Three-index conditions on a few orbitals: triplet HBC, (8e, 9o)

The model geometry, chosen for the triplet, is linear, with these bond lengths in Å: B–C 1.45; B–H 1.19. H is the Coulomb Hamiltonian of 8 electrons in the 9 natural orbitals of a ³A₂ CASSCF/cc-pVTZ solution, with 2 inner orbitals (2 a₁) kept full. This finite model is defined by its integrals in double precision, and its lower bounds say nothing about the continuum.

Orbitals (C2v labels; main atomic weights):
1 (a₁): σ(B–C); B 2s 39%, C 2s 30%, C 2p 15%
2 (a₁): σ(B–H); B 2p 46%, H 1s 37%
3 (a₁): σ on C; C 2p 51%, C 2s 45%
4 (b₁), 5 (b₂): π(B–C); C 2p 56%, B 2p 43%
6 (b₁), 7 (b₂): π*(B–C); B 2p 52%, C 2p 43%
8 (a₁): σ*(B–C, B–H); B 2s 50%, H 1s 22%
9 (a₁): σ*(B–C, B–H); B 2p 42%, H 1s 30%

The determinant Φ with occupations |222110000⟩ and unpaired spins up lies at −62.9653 hartree. E is H's lowest triplet eigenvalue, in millihartree (mEh) from there, and −E will be called the correlation energy. On which orbitals must T1 and T2′ be imposed to mend the DQG lower bound?

Energy bounds are rounded outwards (lower ones down, upper ones up). The gaps and percentages that follow come from the printed numbers.

⟨H⟩ is linear in the one- and two-electron density matrices (the moments), so its minimum under conditions that every state obeys is a lower bound, here certified in interval arithmetic. The minimizing moments are called the optimum. With annihilators a, occupations n = a†a and their total N, ⟨B†B⟩ ≥ 0 for any linear combination B of monomials aa (D), a†a† (Q) or a†a (G). For aaa (T1) or a†aa (T2), the three-electron terms cancel in ⟨B†B + BB†⟩ ≥ 0. T2′ is ⟨B†B + CC†⟩ ≥ 0, where C is of type a†aa and B adds single annihilators to it. With S_z = S = 1, the sum rules are ⟨X(N↑ − 5)⟩ = ⟨X(N↓ − 3)⟩ = ⟨XS₊⟩ = 0 for X = 1 or a†a.

Full CI (1,880 ³A₂ functions) gives a state Ψ with the leading weights |222110000⟩ 0.934, |222001100⟩ 0.0085, |220112000⟩ 0.0052, |220110200⟩ 0.0052, |220211000⟩ 0.0036, |220120100⟩ 0.0036 and occupations 1.978, 1.977, 1.946, 0.991, 0.991, 0.036, 0.036, 0.030, 0.014. Another triplet lies only about 18 mEh higher, so an optimum may resemble a mixture of states more than Ψ. Ψ proves E ≤ −81.503 and is numerically exact, so a lower bound's gap to that is its own slack. DQG gives E ≥ −106.4 in 2.4 s, a gap of 24.897 mEh, or 31% of the correlation energy.

Restricted to k orbitals, T1 and T2′ are matrices with one row for each operator, or C(2k,3) + 2k C(2k,2) + 2k rows. The DQG optimum, with (uncertified) occupations 1.957, 1.948, 1.633, 1.135, 1.135, 0.066, 0.066, 0.043, 0.018, violates them by over 10⁻⁵ on 4 of the 36 pairs, 41 of the 84 triples and 108 of the 126 quadruples of orbitals. An eigenvalue is the least value of a condition's mean square over B with coefficients of norm 1. Each line below adds the conditions on one of the most violated sets to DQG, or on all sets of a size at once, as separate matrices.
orbitals | rows | lowest eigenvalue | E ≥ | DQG gap closed
{2,3} | 32 | −0.0024 | −106.4 | 0%
{4,6} | 32 | −0.0013 | −106.4 | 0%
{1,3,8} | 116 | −0.0084 | −106.0 | 1.6%
{1,2,3} | 116 | −0.0043 | −106.2 | 0.8%
{3,4,6} | 116 | −0.0039 | −106.3 | 0.4%
{4,5,6,7} | 288 | −0.012 | −104.1 | 9.2%
{1,2,3,8} | 288 | −0.010 | −105.2 | 4.8%
{1,3,8,9} | 288 | −0.0097 | −105.5 | 3.6%
{1,3,4,6} | 288 | −0.0097 | −105.8 | 2.4%
all pairs | 1152 | – | −106.3 | 0.4%

Now grow the best of those quadruples, 4, 5 [π(B–C)] and 6, 7 [π*(B–C)], by adding each time the orbital that exposes the lowest eigenvalue. The DQG optimum violates T1 on the set. Take B₁ = a₇↑a₅↓a₄↑ and B₂ = a₆↑a₄↓a₄↑ (braces are anticommutators).
rounded mean of | Ψ | DQG
{B₁†, B₁} = n₄↑n₅↓n₇↑ + (1−n₄↑)(1−n₅↓)(1−n₇↑) = 1 − n₄↑ − n₅↓ − n₇↑ + n₄↑n₅↓ + n₄↑n₇↑ + n₅↓n₇↑ | 0.0148 | 0.0273
{B₂†, B₂} = n₄↑n₄↓n₆↑ + (1−n₄↑)(1−n₄↓)(1−n₆↑) | 0.0076 | 0.0008
{B₁†, B₂} = [n₄↑ + (1−n₄↑)]a†₅↓a†₇↑a₆↑a₄↓ = a†₅↓a†₇↑a₆↑a₄↓ | 0.0068 | 0.0096
In the last column the cross term's size exceeds the Cauchy–Schwarz limit √(0.0273×0.0008) = 0.0047. For B = B₁ − 2B₂, ⟨B†B + BB†⟩ = 0.0273 + 4×0.0008 − 4×0.0096 = −0.0079, against 0.0180 in Ψ.
The DQG optimum violates T2′ on the set. Take B₁ = a†₅↓a₆↑a₅↑ and B₂ = a†₄↓a₇↑a₅↑.
rounded mean of | Ψ | DQG
{B₁†, B₁} = n₅↑(1−n₅↓)n₆↑ + (1−n₅↑)n₅↓(1−n₆↑) = n₅↓ − n₅↑n₅↓ + n₅↑n₆↑ − n₅↓n₆↑ | 0.0202 | 0.0256
{B₂†, B₂} = (1−n₄↓)n₅↑n₇↑ + n₄↓(1−n₅↑)(1−n₇↑) | 0.0130 | −0.0009
{B₁†, B₂} = −[n₅↑ + (1−n₅↑)]a†₄↓a†₆↑a₇↑a₅↓ = −a†₄↓a†₆↑a₇↑a₅↓ | −0.0068 | −0.0096
The last column's −0.0009 for B₂ is already impossible, and the cross term makes it worse. For B = B₁ + 2B₂, ⟨B†B + BB†⟩ = 0.0256 − 4×0.0009 − 4×0.0096 = −0.0164, against 0.0450 in Ψ. With 288 rows on {4,5,6,7} (2.5 s), E ≥ −104.1: 9.2% of the DQG gap is closed.

Adding orbital 1, 2, 3, 8 or 9 would expose an eigenvalue of −0.0022, −0.00002, −0.0052, −0.0033 or −0.00003, so 3 [σ on C] is next. The previous optimum violates T1 on the enlarged set. Take B₁ = a₅↑a₄↑a₃↑ and B₂ = a₇↑a₆↑a₃↑.
rounded mean of | Ψ | optimum
{B₁†, B₁} = n₃↑n₄↑n₅↑ + (1−n₃↑)(1−n₄↑)(1−n₅↑) = 1 − n₃↑ − n₄↑ − n₅↑ + n₃↑n₄↑ + n₃↑n₅↑ + n₄↑n₅↑ | 0.950 | 0.921
{B₂†, B₂} = n₃↑n₆↑n₇↑ + (1−n₃↑)(1−n₆↑)(1−n₇↑) | 0.011 | 0.003
{B₁†, B₂} = [n₃↑ + (1−n₃↑)]a†₄↑a†₅↑a₇↑a₆↑ = a†₄↑a†₅↑a₇↑a₆↑ | −0.091 | −0.084
In the last column the cross term's size exceeds the Cauchy–Schwarz limit √(0.921×0.003) = 0.053. For B = B₁ + 8B₂, ⟨B†B + BB†⟩ = 0.921 + 64×0.003 − 16×0.084 = −0.231, against 0.198 in Ψ. With 580 rows on {3,4,5,6,7} (2.6 s), E ≥ −103.8: 10% of the DQG gap is closed.

Adding orbital 1, 2, 8 or 9 would expose an eigenvalue of −0.013, −0.0063, −0.0066 or −0.0015, so 1 [σ(B–C)] is next. The previous optimum violates T1 on the enlarged set. Take B₁ = a₅↑a₄↑a₁↓, B₂ = a₇↑a₆↑a₃↓ and B₃ = a₇↑a₆↑a₁↓, with {B₁†, B₂} = 0.
rounded mean of | Ψ | optimum
{B₁†, B₁} = n₁↓n₄↑n₅↑ + (1−n₁↓)(1−n₄↑)(1−n₅↑) = 1 − n₁↓ − n₄↑ − n₅↑ + n₁↓n₄↑ + n₁↓n₅↑ + n₄↑n₅↑ | 0.965 | 0.931
{B₂†, B₂} = n₃↓n₆↑n₇↑ + (1−n₃↓)(1−n₆↑)(1−n₇↑) | 0.012 | 0.245
{B₃†, B₃} = n₁↓n₆↑n₇↑ + (1−n₁↓)(1−n₆↑)(1−n₇↑) | 0.015 | 0.009
{B₁†, B₃} = [n₁↓ + (1−n₁↓)]a†₄↑a†₅↑a₇↑a₆↑ = a†₄↑a†₅↑a₇↑a₆↑ | −0.091 | −0.084
{B₂†, B₃} = [n₆↑n₇↑ − (1−n₆↑)(1−n₇↑)]a†₃↓a₁↓ = −(1 − n₆↑ − n₇↑)a†₃↓a₁↓ | −0.002 | −0.039
For B = B₁ + B₂ + 8B₃, the last column gives ⟨B†B + BB†⟩ = 0.931 + 0.245 + 64×0.009 − 16×0.084 − 16×0.039 = −0.216, against 0.449 in Ψ.
The previous optimum violates T2′ on the enlarged set. Take B₁ = a†₃↓a₄↑a₃↑ and B₂ = a†₁↓a₄↑a₃↑.
rounded mean of | Ψ | optimum
{B₁†, B₁} = n₃↑(1−n₃↓)n₄↑ + (1−n₃↑)n₃↓(1−n₄↑) = n₃↓ − n₃↑n₃↓ + n₃↑n₄↑ − n₃↓n₄↑ | 0.0066 | 0.2614
{B₂†, B₂} = (1−n₁↓)n₃↑n₄↑ + n₁↓(1−n₃↑)(1−n₄↑) | 0.0094 | 0.0057
{B₁†, B₂} = −[n₃↑n₄↑ − (1−n₃↑)(1−n₄↑)]a†₁↓a₃↓ = (1 − n₃↑ − n₄↑)a†₁↓a₃↓ | −0.0033 | −0.0414
In the last column the cross term's size exceeds the Cauchy–Schwarz limit √(0.2614×0.0057) = 0.0386. For B = B₁ + 6B₂, ⟨B†B + BB†⟩ = 0.2614 + 36×0.0057 − 12×0.0414 = −0.0302, against 0.3054 in Ψ. With 1,024 rows on {1,3,4,5,6,7} (2.8 s), E ≥ −101.16: 21% of the DQG gap is closed.

Adding orbital 2, 8 or 9 would expose an eigenvalue of −0.016, −0.012 or −0.0037, so 2 [σ(B–H)] is next. The previous optimum violates T1 on the enlarged set. Take B₁ = a₅↑a₄↑a₂↓, B₂ = a₇↑a₆↑a₃↓ and B₃ = a₇↑a₆↑a₂↓, with {B₁†, B₂} = 0.
rounded mean of | Ψ | optimum
{B₁†, B₁} = n₂↓n₄↑n₅↑ + (1−n₂↓)(1−n₄↑)(1−n₅↑) = 1 − n₂↓ − n₄↑ − n₅↑ + n₂↓n₄↑ + n₂↓n₅↑ + n₄↑n₅↑ | 0.9652 | 0.9279
{B₂†, B₂} = n₃↓n₆↑n₇↑ + (1−n₃↓)(1−n₆↑)(1−n₇↑) | 0.0123 | 0.2240
{B₃†, B₃} = n₂↓n₆↑n₇↑ + (1−n₂↓)(1−n₆↑)(1−n₇↑) | 0.0187 | 0.0177
{B₁†, B₃} = [n₂↓ + (1−n₂↓)]a†₄↑a†₅↑a₇↑a₆↑ = a†₄↑a†₅↑a₇↑a₆↑ | −0.0911 | −0.0843
{B₂†, B₃} = [n₆↑n₇↑ − (1−n₆↑)(1−n₇↑)]a†₃↓a₂↓ = −(1 − n₆↑ − n₇↑)a†₃↓a₂↓ | −0.0003 | −0.0611
For B = B₁ + 2B₂ + 7B₃, the last column gives ⟨B†B + BB†⟩ = 0.9279 + 4×0.2240 + 49×0.0177 − 14×0.0843 − 28×0.0611 = −0.1998, against 0.6469 in Ψ.
The previous optimum violates T2′ on the enlarged set. Take B₁ = a†₆↑a₅↑a₂↓, B₂ = a†₄↑a₇↑a₃↓ and B₃ = a†₄↑a₇↑a₂↓, with {B₁†, B₂} = 0.
rounded mean of | Ψ | optimum
{B₁†, B₁} = n₂↓n₅↑(1−n₆↑) + (1−n₂↓)(1−n₅↑)n₆↑ = n₆↑ + n₂↓n₅↑ − n₂↓n₆↑ − n₅↑n₆↑ | 0.9538 | 0.9210
{B₂†, B₂} = n₃↓(1−n₄↑)n₇↑ + (1−n₃↓)n₄↑(1−n₇↑) | 0.0216 | 0.2342
{B₃†, B₃} = n₂↓(1−n₄↑)n₇↑ + (1−n₂↓)n₄↑(1−n₇↑) | 0.0185 | 0.0206
{B₁†, B₃} = −[n₂↓ + (1−n₂↓)]a†₄↑a†₅↑a₇↑a₆↑ = −a†₄↑a†₅↑a₇↑a₆↑ | 0.0911 | 0.0843
{B₂†, B₃} = [(1−n₄↑)n₇↑ − n₄↑(1−n₇↑)]a†₃↓a₂↓ = −(n₄↑ − n₇↑)a†₃↓a₂↓ | 0.0010 | −0.0595
For B = B₁ − 2B₂ − 9B₃, the last column gives ⟨B†B + BB†⟩ = 0.9210 + 4×0.2342 + 81×0.0206 − 18×0.0843 − 36×0.0595 = −0.1330, against 0.9349 in Ψ. With 1,652 rows on {1,2,3,4,5,6,7} (4.0 s), E ≥ −96.98: 38% of the DQG gap is closed.

Adding orbital 8 or 9 would expose an eigenvalue of −0.015 or −0.0067, so 8 [σ*(B–C, B–H)] is next. With 2,496 rows on {1,2,3,4,5,6,7,8} (8.9 s), E ≥ −90.15: 65% of the DQG gap is closed.

Orbital 9 [σ*(B–C, B–H)] comes last. With 3,588 rows on {1,2,3,4,5,6,7,8,9} (24 s), E ≥ −82.041: 98% of the DQG gap is closed, and 0.538 mEh (0.66% of the correlation energy) is left.

So 8 of the 9 orbitals, with 70% of the rows, bring 67% of what all 9 gain.